Slowest relaxation of a stirred mixture of 3 species

N particles react by
2A ⇌ 2C, k = 1 forward, 4 back
2B ⇌ B + C, k = 1 forward, 2 back
at rates k·nn′/N, or k·n(n − 1)/N for like reactants. Bound the master equation's least nonzero decay rate Δ, over all compositions, as N → ∞.

All bounds are rounded outwards (lower ones down, upper ones up). The percentage width comes from the printed bounds.

Write dp/dt = −Hp/N. Detailed balance holds at A:B:C = 2:2:1, so H is similar to a sum of positive terms hᵢⱼ, one for each pair of particles. Two particles: H = [[2,−8], [−2,8]] on AA,CC; H = [[2,−2], [−2,2]] on BB,BC; and H = 0 on any other pair. So a pair term has norm 10.

Upper bounds. The fractions obey a′ = −2a² + 8c², b′ = −b² + 2bc, c′ = 2a² + b² − 2bc − 8c². Near an equilibrium, linear observables are eigenfunctions up to an error of order 1/√N, so each nonzero eigenvalue x of the linearized dynamics is at least Δ. Among the species present, its matrix is minus the Jacobian. For absent species it is instead minus the rate matrix of one such particle in that background, which counts as lost when a reaction leaves two of them. For example, by composition A:B:C,
2:0:1 has [[8,0,−16], [0,2,0], [−8,0,16]]/3, x(3x − 2)(x − 8) = 0, so Δ ≤ 2/3.
2:2:1 has [[8,0,−16], [0,2,−4], [−8,−2,20]]/5, x(5x² − 30x + 16) = 0, so Δ ≤ (15 − √145)/5 ≤ 0.5917.

Lower bounds. H² sums products of pair terms that coincide (≥ 0), share one particle (T) or are disjoint (R ≥ 0). If T + tR ≥ κH for n particles and some fixed t, averaging over the n-subsets of N particles gives T + tR(n − 3)/(N − 3) ≥ κH(N − 2)/(n − 2). For large N the left side is at most H², so Δ ≥ κ/(n − 2). For n = 3, κ is the least generalized eigenvalue away from the zero mode. On the classes of connected states on which H acts:
AAA,ACC: H = [[6,−8], [−6,8]], T = [[24,−32], [−24,32]], κ = 4
AAB,BBB,BBC,BCC: H = [[2,0,0,−8], [0,6,−4,0], [0,−6,6,−4], [−2,0,−2,12]], T = [[0,0,16,−32], [0,36,−32,16], [8,−48,44,−56], [−8,12,−28,72]], κ³ − 8κ² − 28κ + 192 = 0, κ = −5.055
AAC,CCC: H = [[2,−24], [−2,24]], T = [[32,−384], [−32,384]], κ = 16
ABB,ABC: H = [[2,−2], [−2,2]], T = [[0,0], [0,0]], κ = 0
That proves nothing.
For n = 4, t = 1, κ is the least generalized eigenvalue away from the zero mode. On the classes of connected states on which H acts:
AAAA,AACC,CCCC: H = [[12,−8,0], [−12,10,−48], [0,−2,48]], T + R = [[120,−96,384], [−144,192,−2304], [24,−96,1920]], κ² − 50κ + 384 = 0, κ = 25 − √241
AAAB,ABBB,ABBC,ABCC: H = [[6,0,0,−8], [0,6,−4,0], [0,−6,6,−4], [−6,0,−2,12]], T + R = [[24,0,16,−64], [0,36,−32,16], [24,−48,44,−56], [−48,12,−28,104]], κ³ − 12κ² + 4κ + 176 = 0, κ = −3.267
AAAC,ACCC: H = [[6,−24], [−6,24]], T + R = [[120,−480], [−120,480]], κ = 20
AABB,AABC,BBBB,BBBC,BBCC,BCCC: H = [[4,−2,0,0,−8,0], [−2,4,0,0,0,−24], [0,0,12,−6,0,0], [0,0,−12,12,−8,0], [−2,0,0,−6,18,−6], [0,−2,0,0,−2,30]], T + R = [[8,−8,0,48,−96,96], [−8,40,0,0,64,−576], [0,0,168,−120,48,0], [16,0,−240,216,−208,48], [−24,16,72,−156,280,−264], [8,−48,0,12,−88,696]], 7κ⁵ − 348κ⁴ + 4840κ³ − 7168κ² − 137728κ + 57344 = 0, κ = −4.309
That proves nothing.

Lower bounds on Δ as n grows. Knabe's version uses only the n-particle gap ε and the pair term's norm, and the other columns are κ/(n − 2):
n | largest matrix | gap ε of H ≥ | Knabe (ε − 10)/(n − 2) | t = 0 | t = 1 | t = 100 | seconds
3 | 4 | 1.366 | none | fails (≈ −5.1) | fails (≈ −5.1) | fails (≈ −5.1) | 0.02
4 | 6 | 2.201 | none | fails (≈ −3.0) | fails (≈ −2.2) | fails (≈ −1.6) | 0.02
5 | 9 | 2.554 | none | fails (≈ −2.0) | fails (≈ −1.1) | fails (≈ −0.50) | 0.01
7 | 16 | 3.143 | none | fails (≈ −1.0) | fails (≈ −0.33) | 0.0435 | 0.03
10 | 30 | 4.028 | none | fails (≈ −0.42) | fails (≈ −0.058) | 0.343 | 0.03
15 | 64 | 6.028 | none | fails (≈ −0.055) | 0.127 | 0.530 | 0.06
25 | 169 | 11.78 | 0.0773 | 0.0107 | 0.320 | 0.5829 | 0.3

So 0.5829 ≤ Δ ≤ 0.5917, a width of 1.5% of the upper bound. A worst state (uncertified) at n = 25, t = 100 has mean composition 40:40:20%, against 40:40:20% for the best equilibrium above.